Is there a gap in a qutrit chain with the moves 00 ↔ 01, 02 ↔ 21 and 10 ↔ 22?

Each site of an infinite chain has the states |0⟩, |1⟩, |2⟩, and H = Σhᵢ, where hᵢ acts on 2 consecutive sites as 3P₁ + P₂ + P₃ + 2P₄, with orthogonal projectors on
P₁: |00⟩ − |01⟩
P₂: |02⟩ − 2|21⟩
P₃: |10⟩ + |22⟩
P₄: |12⟩
Bound Δ, the infimum of the positive spectrum over all finite defects and domain walls between zero-energy states.

All bounds are rounded outwards (lower ones down, upper ones up). The percentage width comes from the printed bounds, as does the percentage after “at least”, which is rounded down.

Up to period 3, the repeating pattern on which no term acts is 1.

Upper bounds. H maps a finite defect in such patterns only to other shapes and positions of it, and any positive level among these is at least Δ (z is the Bloch phase per step, tried at ±1). A search of hundreds of defects for low levels gave this example:
- …111 00010 111… reaches more than 1000 shapes. Keeping 3, 10, 40, 200, 1000 of them, always adding the narrowest neighbour (widths up to 5, 5, 5, 6, 8), and minimizing ⟨H²⟩/⟨H⟩, which ignores zero modes, gives Δ ≤ 5.37, 0.987, 0.705, 0.655, 0.633, the last at z = 1.

On 3 sites, h₁+h₂ splits the strings on which it acts into connected classes:
000 001 010 011 022 212: [[30,−15,−15,0,0,0], [−15,30,0,−15,0,0], [−15,0,20,0,5,0], [0,−15,0,15,0,0], [0,0,5,0,7,−4], [0,0,0,0,−4,28]]/10, characteristic polynomial 80x⁶ − 1040x⁵ + 4884x⁴ − 10132x³ + 8895x² − 2565x + 54, eigenvalues 0.0228, 0.497, 1.26, 2.87, …
002 012 021 211: [[17,−15,−4,0], [−15,35,0,0], [−4,0,10,−4], [0,0,−4,8]]/10, characteristic polynomial 50x⁴ − 350x³ + 677x² − 465x + 96, eigenvalues 0.368, 0.829, 1.44, 4.36
020 102 121 210 222: [[2,0,0,−4,0], [0,7,−4,0,5], [0,−4,28,0,0], [−4,0,0,13,5], [0,5,0,5,10]]/10, characteristic polynomial 100x⁵ − 600x⁴ + 1165x³ − 820x² + 153x − 2, eigenvalues 0.0141, 0.263, 1.04, 1.81, …
100 101 202 220 221: [[20,−15,0,5,0], [−15,20,0,0,5], [0,0,2,0,−4], [5,0,0,5,0], [0,5,−4,0,13]]/10, characteristic polynomial x(10x⁴ − 60x³ + 101x² − 54x + 6), eigenvalues 0, 0.149, 0.737, 1.52, 3.60
110 122: [[1,1], [1,5]]/2, characteristic polynomial x² − 3x + 1, eigenvalues (3 − √5)/2, (3 + √5)/2
112 (and 1 more with this spectrum): 2
200 201: [[3,−3], [−3,3]]/2, eigenvalues 0, 3

Lower bounds. Let εₘ be the least nonzero level of m consecutive terms with open ends. Terms more than 1 apart commute, so their products are ≥ 0, and ‖h‖ ≤ 3. Squaring the block and adding its translates, as Knabe did, then gives Δ ≥ (mεₘ − 3)/(m − 1), which no length below makes positive. More flexibly, a semidefinite program makes Σᵢⱼhᵢhⱼ/(m − |i − j|) − γΣhᵢ/m + Y⊗1 − 1⊗Y ≥ 0 on the block, where Y acts on the excited states of m − 1 terms, within each class of strings that they connect. Over all translates Y cancels and only distant products are missing, so H² ≥ γH and Δ ≥ γ.
m | largest matrix | εₘ ≥ | in the class of | unknowns in Y | γ | seconds
2 | 6 | 0.0141 | 020 | 4 | fails (≈ −1.5) | 0.03
3 | 33 | 0.0237 | 0200 | 62 | fails (≈ −0.12) | 0.06
4 | 117 | 0.0521 | 00002 | 942 | 0.236 | 1
5 | 360 | 0.0830 | 000000 | – | not run | 0.2

What mattered at m = 4. Each version of that inequality is limited by a worst block state (uncertified), whose products at distance 0, 1, … add up to about the best γ, in units of its energy. With Y = 0 it has 2, 28, 48, 22% of its energy on successive terms, whereas Y forces equal shares.
version | % of its energy in the leading parts of h | products by distance | γ
Y = 0 | P₁: 50, P₃: 22, P₂: 16, P₄: 12 | 2.127, −2.780, 0.231, 0.002 | none
no products beyond distance 1 | P₃: 35, P₂: 26, P₁: 21, P₄: 18 | 1.611, −1.873 | none
full | P₂: 41, P₃: 36, P₄: 12, P₁: 11 | 1.346, −1.424, 0.251, 0.064 | 0.236

So 0.236 ≤ Δ ≤ 0.633, a width of 63% of the upper bound. The level ε₅ ≤ 0.0831, with 12, 29, 25, 24, 10% of its energy on successive terms, lies at least 64% below Δ: the ends put it inside the bulk gap.